Five strictly correlated electrons in a row of three model atoms

On a continuous line, the density ρ is a sum of normalized peaks, with weights 2 for exp(−|x|), 2.25 for exp(−2|x − 2|) and 0.75 for exp(−|x − 7|). Pairs at distance d repel with w = exp(−d/4). V is the least mean repulsion of any plan, a joint distribution of the five positions with density ρ.

Bounds on the repulsion are rounded outwards (lower ones down, upper ones up), but the terms of a sum to the nearest. Gaps come from the printed numbers.

Let N(x) be the mean number to the left of x. For falling, convex w, Seidl's plan is optimal (Colombo, De Pascale and Di Marino): draw t uniformly from (0, 1), and put the electrons where N(x) = t, t + 1, t + 2, t + 3 and t + 4. It keeps the count in every interval as steady as whole numbers allow. Here the electrons' territories meet at x = −0.02, 1.29, 2.00 and 2.87.

To bound its energy, cut t into K equal slices. Since w is convex, a pair's mean repulsion in a slice is at least w at its mean distance (Jensen), and at most the chord of w there, drawn across all distances that the positions' ranges allow (w at the least, if they are unbounded). For K = 5, with the chords from unrounded positions:
t | ranges of the positions | mean positions | repulsion ≥ | ≤
0 to 0.2 | −∞ to −1.61, −0.02 to 0.19, 1.29 to 1.51, 2.00 to 2.10, 2.87 to 3.69 | −2.612, 0.080, 1.405, 2.048, 3.183 | 0.5102 + 0.3663 + 0.3119 + 0.2349 + 0.7180 + 0.6114 + 0.4604 + 0.8515 + 0.6411 + 0.7530 ≥ 5.458 | 5.937
0.2 to 0.4 | −1.61 to −0.92, 0.19 to 0.43, 1.51 to 1.67, 2.10 to 2.21, 3.69 to 6.10 | −1.230, 0.305, 1.594, 2.149, 5.012 | 0.6813 + 0.4936 + 0.4297 + 0.2100 + 0.7245 + 0.6307 + 0.3083 + 0.8704 + 0.4255 + 0.4888 ≥ 5.262 | 5.356
0.4 to 0.6 | −0.92 to −0.52, 0.43 to 0.72, 1.67 to 1.81, 2.21 to 2.35, 6.10 to 6.93 | −0.710, 0.572, 1.742, 2.276, 6.574 | 0.7258 + 0.5417 + 0.4740 + 0.1619 + 0.7464 + 0.6531 + 0.2230 + 0.8750 + 0.2988 + 0.3415 ≥ 5.041 | 5.058
0.6 to 0.8 | −0.52 to −0.24, 0.72 to 1.02, 1.81 to 1.91, 2.35 to 2.55, 6.93 to 7.63 | −0.375, 0.871, 1.861, 2.443, 7.245 | 0.7323 + 0.5718 + 0.4944 + 0.1488 + 0.7808 + 0.6750 + 0.2032 + 0.8646 + 0.2603 + 0.3010 ≥ 5.032 | 5.045
0.8 to 1 | −0.24 to −0.02, 1.02 to 1.29, 1.91 to 2.00, 2.55 to 2.87, 7.63 to ∞ | −0.1258, 1.1615, 1.9594, 2.6912, 8.6311 | 0.7248 + 0.5937 + 0.4945 + 0.1120 + 0.8192 + 0.6822 + 0.1545 + 0.8328 + 0.1886 + 0.2265 ≥ 4.828 | 5.056

Averaging over the slices, with the last upper bound standing for V in gap/V:
K | V ≥ | V ≤ | gap/V | time
1 | 5.01 | 7.62 | 51% | 0.02 s
2 | 5.08 | 5.73 | 13% | 0.02 s
5 | 5.1242 | 5.2904 | 3.2% | 0.04 s
20 | 5.1378 | 5.1630 | 0.49% | 0.1 s
100 | 5.1400 | 5.1432 | 0.062% | 0.7 s
500 | 5.14034 | 5.14076 | 0.0082% | 3 s

The dual certificate is the Kantorovich potential u, whose slope at x is the leftward force from the other electrons when one is at x. With u(−∞) = 0, uncertified and from unrounded positions:
x | ρ | N(x) | the others | u′ | u
−4 | 0.018 | 0.018 | 0.0, 1.3, 2.0, 2.9 | 0.26 | 1.04
−3 | 0.050 | 0.050 | 0.0, 1.4, 2.0, 3.0 | 0.33 | 1.33
−2 | 0.14 | 0.136 | 0.1, 1.4, 2.1, 3.3 | 0.41 | 1.70
−1 | 0.37 | 0.371 | 0.4, 1.7, 2.2, 5.9 | 0.46 | 2.14
0 | 1.0 | 1.021 | −3.9, 1.3, 2.0, 2.9 | 0.36 | 2.62
1 | 0.67 | 1.785 | −0.3, 1.9, 2.5, 7.6 | 0.24 | 2.87
2 | 2.4 | 2.992 | 0.0, 1.3, 2.8, 10.9 | −0.13 | 2.94
3 | 0.36 | 4.055 | −2.9, 0.0, 1.4, 2.0 | −0.54 | 2.52
4 | 0.078 | 4.230 | −1.5, 0.2, 1.5, 2.1 | −0.45 | 2.02
5 | 0.063 | 4.291 | −1.2, 0.3, 1.6, 2.1 | −0.36 | 1.61
6 | 0.14 | 4.385 | −1.0, 0.4, 1.7, 2.2 | −0.29 | 1.29
7 | 0.38 | 4.624 | −0.5, 0.8, 1.8, 2.4 | −0.24 | 1.03
8 | 0.14 | 4.862 | −0.2, 1.1, 1.9, 2.6 | −0.20 | 0.82
9 | 0.051 | 4.949 | −0.1, 1.2, 2.0, 2.8 | −0.16 | 0.64
10 | 0.019 | 4.981 | 0.0, 1.3, 2.0, 2.8 | −0.12 | 0.50

Moving the peaks, with their shapes fixed (K = 200):
centres | V ≥ | V ≤
0, 1, 3.5 | 6.3439 | 6.3458
0, 1.5, 5.25 | 5.7029 | 5.7045
0, 3, 10.5 | 4.2614 | 4.2625
0, 4, 14 | 3.63511 | 3.63609